Rydberg blockade on a 20-site patch of the Lieb lattice, at detuning Δ = 3

20 atoms sit on a square grid of spacing 1 (dots are empty):
  .  .  .  .  1  .  .
  .  .  .  .  2  .  3
  .  .  4  5  6  7  8
  .  .  9  . 10  . 11
 12 13 14 15 16  .  .
  .  . 17  .  .  .  .
  . 18 19 20  .  .  .
A radius of 1.6 blockades 34 pairs. No such pair may be doubly excited. In units of half the Rabi frequency, H = −Σ σˣᵢ − Δk on the allowed configurations, where k counts excited atoms and Δ = 3. Bound the lowest energy E₀.

Bounds, including those on Hψ/ψ, ⟨k⟩ and the cliques' levels, are rounded outwards (lower ones down, upper ones up). Widths come from the printed bounds.

Keeping the blockade only inside the cliques {1}, {2,5,6}, {3,7,8}, {4}, {9,13,14}, {10,15,16}, {11}, {12}, {17,18,19}, {20} enlarges the space, which can only lower the energy. Each clique is then a superatom whose drive grows as √size, with lowest level −(3 + √(9 + 4×3))/2 > −3.792 and −(3 + √(9 + 4×1))/2 > −3.303, so E₀ ≥ −5×3.792 − 5×3.303 = −35.475.

Off-diagonal elements are ≤ 0, so E₀ ≥ min Hψ/ψ for any ψ > 0 (Barta). The N(k) configurations with k excitations leave at most F(k) atoms free to be excited. Take ψ = 1.78ᵏ. Then Hψ/ψ (last column) is lowest for an excited set that leaves the most free:
k | N | such a set | its free atoms | F | −k/1.78 − 3k − 1.78F ≥
0 | 1 | {} | {1…20} | 20 | −35.6
1 | 20 | {1} | {3…20} | 18 | −35.61
2 | 156 | {1,12} | {3…11,14…20} | 16 | −35.61
3 | 620 | {1,3,11} | {4,5,6,9,10,12…20} | 14 | −35.61
4 | 1387 | {1,3,11,12} | {4,5,6,9,10,14…20} | 12 | −35.61
5 | 1816 | {1,3,11,18,20} | {4,5,6,9,10,12…16} | 10 | −35.61
6 | 1396 | {1,3,11,12,18,20} | {4,5,6,9,10,14,15,16} | 8 | −35.62
7 | 620 | {1,3,4,6,11,12,16} | {14,17,18,19,20} | 5 | −33.84
8 | 155 | {1,3,4,6,11,12,14,16} | {18,19,20} | 3 | −33.84
9 | 20 | {1,3,4,6,11,12,14,16,18} | {20} | 1 | −33.84
10 | 1 | {1,3,4,6,11,12,14,16,18,20} | {} | 0 | −35.62
So this ψ gives E₀ ≥ −35.62. From above, ψ = 5.5ᵏ weights the rows by N×30.25ᵏ, mostly k = 7 (1.2%), k = 8 (9.1%), k = 9 (35.6%) and k = 10 (53.9%). The unrounded weights give ⟨k⟩ ≥ 9.420, so E₀ ≤ −(3 + 2/5.5)⟨k⟩ ≤ −31.68.

Now let ψ be any function of k. Barta gives E₀ ≥ −34.2 if every ratio r(k) = ψ(k+1)/ψ(k) has F(k)r(k) ≤ 34.2 − 3k − k/r(k−1). Rounding each down:
  r(0) = 34.2/20 → 1.71
  r(1) = (34.2 − 3 − 1/1.71)/18 → 1.7
  r(2) = (34.2 − 6 − 2/1.7)/16 → 1.688
  r(3) = (34.2 − 9 − 3/1.688)/14 → 1.673
  r(4) = (34.2 − 12 − 4/1.673)/12 → 1.65
  r(5) = (34.2 − 15 − 5/1.65)/10 → 1.616
  r(6) = (34.2 − 18 − 6/1.616)/8 → 1.56
  r(7) = (34.2 − 21 − 7/1.56)/5 → 1.742
  r(8) = (34.2 − 24 − 8/1.742)/3 → 1.869
  r(9) = (34.2 − 27 − 9/1.869)/1 → 2.384
and finally 34.2 − 30 − 10/2.384 ≈ 0.0054 ≥ 0. This is a tridiagonal eigenproblem with squared off-diagonals (k+1)F(k) = 20, 36, 48, 56, 60, 60, 56, 40, 27, 10. Rayleigh's upper bound replaces F(k) by its mean (k+1)N(k+1)/N(k), giving 20, 2²×156/20 ≈ 31.2, 3²×620/156 ≈ 35.8, 4²×1387/620 ≈ 35.8, 5²×1816/1387 ≈ 32.7, 6²×1396/1816 ≈ 27.7, 7²×620/1396 ≈ 21.8, 8²×155/620 ≈ 16.0, 9²×20/155 ≈ 10.5, 10²×1/20 ≈ 5.00.

Or each excited atom brings its own factor:
atoms | neighbours | factor | true occupation ≈
1, 12 | 1: {2} | 2.93 | 0.91
3, 11, 18, 20 | 3: {7,8} | 3.05 | 0.91
4 | 4: {5,9} | 2.95 | 0.91
16 | 16: {10,15} | 2.89 | 0.91
8, 19 | 8: {3,7,11} | 0.27 | 0.001
2, 13 | 2: {1,5,6,7} | 0.5 | 0.001
6, 14 | 6: {2,5,7,10} | 2.92 | 0.91
5, 9 | 5: {2,4,6,9,10} | 0.27 | 0.001
10, 15 | 10: {5,6,7,15,16} | 0.5 | 0.001
7, 17 | 7: {2,3,6,8,10,11} | 0.27 | <0.0001
Of the 6192 configurations, none is worse than the first of these three:
  {8,19} excited, {1,2,4,5,6,9,10,12…16} free: −6 − 2/0.27 − 2×2.93 − 4×0.5 − 2.95 − 2×0.27 − 2×2.92 − 2.89 ≥ −33.488
  {1,6,8,9,12,16,19} excited, none free: −21 − 2/2.93 − 1/2.92 − 3/0.27 − 1/2.89 ≥ −33.483
  {1,6,8,9,12,16,17} excited, none free: −21 − 2/2.93 − 1/2.92 − 3/0.27 − 1/2.89 ≥ −33.483
So E₀ ≥ −33.488, against −35.62 with one factor.

Barta's and Rayleigh's bounds, each optimized separately, with parameters counted after symmetry and widths relative to the 3.0446 that driving provably gains below −30:
  ψ(k), from the two tridiagonal eigenvalues (10 parameters): [−34.1978, −31.7046], 82%
  a factor per excited atom (10 parameters, 0.1 s): [−33.3640, −33.0440], 11%
  × a function of k (19 parameters, 0.1 s): [−33.1666, −33.0441], 4.0%
  × a factor per free atom (25 parameters, 1 s): [−33.0478, −33.0446], 0.11%
  × pair factors at distance 2 in the blockade graph (46 parameters, 3 s): [−33.0460, −33.0446], 0.046%
  eigenvector (all 6192 configurations): [−33.0447, −33.0446]

Eigenvectors also give E₀ ≥ −30.7754 at Δ = 2.75 and −35.3428 at 3.25. By concavity in Δ, the ground state's ⟨k⟩ lies between 4(33.0446 − 30.7754) = 9.0768 and 4(35.3428 − 33.0446) = 9.1928. So a measurement finds the one maximum independent set with probability ≥ ⟨k⟩ − 9 ≥ 0.0768 (numerically 0.41).